Temple and Schur bounds for V₅ as a centred tetrahedron

All 5 sites are V⁴⁺ (s = 1/2). H = Σ J Sᵢ·Sⱼ over 10 bonds (model values, cm⁻¹):
J = 140 on 3–4
J = 120 on 1–2, 1–3, 1–4, 2–4
J = 90 on 2–3
J = 60 on 1–5, 2–5, 3–5, 4–5
Bound E(S), the lowest energy of total spin S, and find the ground state's spin.

Bounds are rounded outwards (lower ones down, upper ones up), and the terms of Schur's sum are rounded up. Errors and differences come from the printed numbers.

With S(…) summing spins, H is H₀ = 90 S₂·S₃ + 120 S₁·S(2,3) + 120 S(1,2,3)·S₄ + 60 S(1,2,3,4)·S₅ plus V = 20 S₃·S₄. If S(2,3), S(1,2,3) and S(1,2,3,4) have spins a, b and c, H₀ has Kambe's levels ε = −15 a(a+1) + 30 c(c+1) + 30 S(S+1) − 180. Also 20 S₃·S₄ ≥ −20×(1/2)×(1/2 + 1) = −15.

By Weyl, a sector's nth level is at least its nth ε − 15; ρ is this bound for n = 2. Its first Kambe state has ⟨H⟩ = η ≥ E, where each bond of V adds J × projection factors × the dot product of the groups it joins. V's squared elements w to other states follow from 6j symbols, and only nonzero ones are listed. Temple gives E ≥ η − Σw/(ρ − η) if η < ρ. The Schur complement gives E ≥ L if L < ρ and Σ w/(ε − 15 − L) ≤ η − L.

S = 1/2, 5 multiplets: (a, b, c) = (1, 1/2, 0) at ε = −187.5, (0, 1/2, 0) at −157.5, (1, 1/2, 1) at −127.5, (1, 3/2, 1) at −127.5, …
  η = −187.5 + 20×(2/3)×(−3/4) = −197.5, and ρ = −172.5.
  To (0, 1/2, 0) at −157.5: w = 20²×3/16 = 75
  Temple: E ≥ −197.5 − 75/25 ≥ −200.50.
  Schur: L = −200.21 works, as 75/27.71 ≤ 2.707 ≤ 2.71.

S = 3/2, 4 multiplets: (a, b, c) = (1, 1/2, 1) at ε = −37.5, (1, 3/2, 1) at −37.5, (0, 1/2, 1) at −7.5, (1, 3/2, 2) at 82.5.
  η = −37.5 + 20×(2/3)×(1/4) = −205/6, between −34.167 and −34.166. The lowest ε is degenerate, so Weyl's E ≥ −52.5 stands.

Diagonalization certifies −199.29450 ≤ E(1/2) ≤ −199.29449. Errors from that upper end, relative to η − E ≈ −197.5 + 199.29449 = 1.79449, with Schur and Ritz keeping the lowest Kambe states exactly:
  Weyl: ≥ −202.5 (179%)
  Temple: ≥ −200.50 (67%)
  1 state: ≥ −200.21 (51%), ≤ −197.5 (100%)
  2 states: ≥ −199.29450 (<0.01%), ≤ −199.29449 (<0.01%)
Second-order perturbation theory, −197.5 − 75/30 ≈ −200.00, is too low by 39% of η − E.

For other spins Weyl gives E(5/2) ≥ 217.5 from (1, 3/2, 2). So S = 1/2 is lowest, by between −52.5 + 199.29449 = 146.79449 and −34.166 + 199.2945 = 165.1285 cm⁻¹.